Casimir bounds for Cr₁₆ as a truncated tetrahedron with capped hexagons

All 16 sites are Cr³⁺ (s = 3/2). H = Σ J Sᵢ·Sⱼ over 42 bonds (model values, cm⁻¹):
J = 20 on the path 12–13–…–16, 1–5, 1–6, 1–13, 2–10, 2–12, 2–13, 3–4, 3–5, 3–10, 4–5, 4–10, 5–6, 5–7, 5–8, 6–13, 7–8, 7–15, 8–15, 9–10, 9–11, 9–15, 10–11, 10–12, 11–15, 13–16, 14–16
J = 6 on 1–2, 1–3, 2–3, 4–8, 4–9, 6–7, 6–14, 7–14, 8–9, 11–12, 11–16, 12–16
Bound E₀, the lowest of its 4.3×10⁹ energies, by splitting H into solvable pieces.

Bounds are rounded outwards (lower ones down, upper ones up). Gaps, the slack and its shares come from the printed numbers.

If H is a sum of pieces, E₀ is at least the sum of their lowest eigenvalues. S(A) sums the spins on the sites A, so S(A)² = Σ s(s+1) + 2Σ Sᵢ·Sⱼ. Two such spins of sizes a and b, coupled to c (written a ⊗ b → c), have S(A)·S(B) = [c(c+1) − a(a+1) − b(b+1)]/2. Images are under the 24 symmetries generated by (2 3)(4 12)(5 13)(7 14)(8 16)(9 11), (1 2)(5 10)(6 12)(7 11)(8 9)(14 16) and (1 4 7)(2 9 14)(3 8 6)(10 15 13)(11 16 12).

Minimizing each bond, E₀ ≥ −12×6×(3/2)×(3/2 + 1) − 30×20×(3/2)×(3/2 + 1) = −2520. That would need S₅·S(1,3,4,6,7,8) = −6×3.75 = −22.5, below its minimum −15.

A star is a site with some of its neighbours. A linear program shares the couplings among stars:
  10 S₅·S(1,3,4,6,7,8) ≥ −10×(3/2)×(9 + 1) = −150 [4 images]
  3 S₁·S(2,3,5,6,13) ≥ −3×(3/2)×(15/2 + 1) = −38.25 [12 images]
  7 S₁·S(5,6,13) ≥ −7×(3/2)×(9/2 + 1) = −57.75 [12 images]
Pairs in several pieces get their full J: 2×3 = 6 on 1–2; 10 + 7 + 3 = 20 on 1–5; 2×7 + 2×3 = 20 on 1–6 (and pairs equivalent by symmetry). So E₀ ≥ −4×150 − 12×38.25 − 12×57.75 = −1752. No weights do better: ⟨Sᵢ·Sⱼ⟩ = −2.25 on 1–2; −2.5 on 1–5; −3.25 on 1–6 (and images) obeys all such inequalities at this energy. But it makes S(1,5,6)² = 11.25 + 2×(−2×2.5 − 3.25) = −5.25, below its minimum 0.75.

Adding triangles:
  4 S₅·S(1,3,4,6,7,8) ≥ −4×(3/2)×(9 + 1) = −60 [4 images]
  3 S(1,2,13)² ≥ 3×(1/2)×(3/2) = 2.25 [12 images]
  5 S(1,5,6)² ≥ 5×(1/2)×(3/2) = 3.75 [12 images]
Pairs in several pieces get their full J: 10 + 6 + 4 = 20 on 1–5; 2×10 = 20 on 1–6 (and pairs equivalent by symmetry). Subtract the squares' s(s+1) terms, 288×3.75 = 1080. So E₀ ≥ −4×60 + 12×2.25 + 12×3.75 − 1080 = −1248. Bicliques such as S(1,2)·S(3,13) gain nothing.

S(A)², S(B)² and S(A)·S(B) commute, so mixed pieces are solvable too, bonded or not:
  (332/21) S₅·S(1,3,4,6,7,8) + (83/42) S(1,3,4,6,7,8)² is least at 3/2 ⊗ 6 → 9/2: (332/21)×(−21/2) + (83/42)×42 = −83 [4 images]
  −(12/7) S(1,2,3)·S(4,8,9) + (5/7) S(1,2,3)² + (5/7) S(4,8,9)² is least at 9/2 ⊗ 9/2 → 9: −(12/7)×(81/4) + (5/7)×(99/4) + (5/7)×(99/4) = 9/14 [6 images]
  −(47/42) S(1,6)·S(2,7,8,12) + (13/14) S(1,6)² + (3/14) S(2,7,8,12)² is least at 3 ⊗ 6 → 9: −(47/42)×18 + (13/14)×12 + (3/14)×42 = 0 [12 images]
  (88/21) S(1,6)·S(5,13) + (88/21) S(1,6)² is least at 2 ⊗ 3 → 1: (88/21)×(−8) + (88/21)×6 = −176/21 [6 images]
Pairs in several pieces get their full J: 83/21 + 3×10/7 − 2×47/42 = 6 on 1–2; 83/21 − 2×47/42 − 12/7 = 0 on 1–4, 1–8; 332/21 + 88/21 = 20 on 1–5; 176/21 + 2×83/21 + 2×13/7 + 4×3/7 − 12/7 = 20 on 1–6; 4×3/7 − 12/7 = 0 on 1–9 (and pairs equivalent by symmetry). Subtract the squares' s(s+1) terms, 156×(15/4) = 585. So E₀ ≥ −4×83 + 6×9/14 − 6×176/21 − 585 = −6744/7.

Any state's mean energy bounds E₀ from above. A collinear state with 5, 10, 13, 15 down frustrates 18 bonds and gives −24×45 + 12×13.5 + 6×45 = −648. In a coupled state Sᵢ acts as gᵢS(A) (projection theorem), with g = 1 at first. Joining A to B adds the energy K times the product S(A)·S(B), where K = Σ J gᵢgⱼ over the bonds between them:
  Align S(5,10,13) to 9/2: g = 1/3.
  Align S(7,9,16) to 9/2: g = 1/3.
  Align S(8,11,14) to 9/2: g = 1/3.
  S₂ with S₁₂, 3/2 ⊗ 3/2 → 2: product (6 − 3.75 − 3.75)/2 = −0.75, K = 20, energy −15; g scales by 1/2 and 1/2.
  S₁ with S₆, 3/2 ⊗ 3/2 → 2: product (6 − 3.75 − 3.75)/2 = −0.75, K = 20, energy −15; g scales by 1/2 and 1/2.
  S₃ with S₄, 3/2 ⊗ 3/2 → 2: product (6 − 3.75 − 3.75)/2 = −0.75, K = 20, energy −15; g scales by 1/2 and 1/2.
  S(7,9,16) with S(8,11,14), 9/2 ⊗ 9/2 → 6: product (42 − 24.75 − 24.75)/2 = −3.75, K = 3×20×(1/3)×(1/3) + 3×6×(1/3)×(1/3) = 26/3, energy −32.5; g scales by 1/2 and 1/2.
  S(2,12) with S(3,4), 2 ⊗ 2 → 4: product (20 − 6 − 6)/2 = 4, K = 6×(1/2)×(1/2) = 1.5, energy 6; g scales by 1/2 and 1/2.
  S(1,6) with S(2,3,4,12), 2 ⊗ 4 → 6: product (42 − 6 − 20)/2 = 8, K = 2×6×(1/4)×(1/2) = 1.5, energy 12; g scales by (6 + 8)/42 = 1/3 and 2/3.
  S(7,8,9,11,14,16) with S₁₅, 6 ⊗ 3/2 → 9/2: product (24.75 − 42 − 3.75)/2 = −10.5, K = 6×20×(1/6) = 20, energy −210; g scales by (42 − 10.5)/24.75 = 14/11 and −3/11.
  S(1,2,3,4,6,12) with S(7,8,9,11,14,15,16), 6 ⊗ 9/2 → 21/2: product (120.75 − 42 − 24.75)/2 = 27, K = 6×6×(1/6)×(7/33) = 14/11, energy 378/11; g scales by (42 + 27)/120.75 = 4/7 and 3/7.
  S(1,2,3,4,6,7,8,9,11,12,14,15,16) with S(5,10,13), 21/2 ⊗ 9/2 → 6: product (42 − 120.75 − 24.75)/2 = −51.75, K = 12×20×(2/21)×(1/3) + 6×20×(1/11)×(1/3) = 2600/231, energy −44850/77.
So E₀ ≤ −3×15 − 32.5 + 6 + 12 − 210 + 378/11 − 44850/77 < −817.60, with S = 6.

method | certified E₀ | relative gap to −871.72
42 bonds | ≥ −2520.00 | 189%
+ 540 stars | ≥ −1752.00 | 101%
+ 28 triangles | ≥ −1248.00 | 43%
+ 42 bicliques | ≥ −1248.00 | 43%
28 pieces as above | ≥ −963.43 | 11%
SDP, ⟨O†O⟩ ≥ 0 for O linear in the spins (9 moments, <0.1 s) | ≥ −1205.69 | 38%
SDP, O quadratic (357 moments, 0.4 s) | ≥ −901.15 | 3.4%
collinear | ≤ −648.00 | 26%
coupled | ≤ −817.60 | 6.2%
matrix-product state (80 multiplets kept, S = 6, 6 s) | ≤ −871.72 | 0

Uncertified ⟨Sᵢ·Sⱼ⟩, averaged over images, in the matrix-product state (coupled state in brackets): 0.41 (0.62) on 1–2, −1.72 (−1.65) on 1–5, −0.64 (−0.58) on 1–6. The last split's slack, −871.72 + 963.43 = 91.71, divides among its pieces by how far their means in that state (from unrounded correlations) exceed their minima:
piece | mean | minimum | share with images
(88/21) S(1,6)·S(5,13) + (88/21) S(1,6)² | −2.73 | −176/21 | 37%
−(12/7) S(1,2,3)·S(4,8,9) + (5/7) S(1,2,3)² + (5/7) S(4,8,9)² | 6.2 | 9/14 | 36%
−(47/42) S(1,6)·S(2,7,8,12) + (13/14) S(1,6)² + (3/14) S(2,7,8,12)² | 1.57 | 0 | 21%
(332/21) S₅·S(1,3,4,6,7,8) + (83/42) S(1,3,4,6,7,8)² | −81.6 | −83 | 6%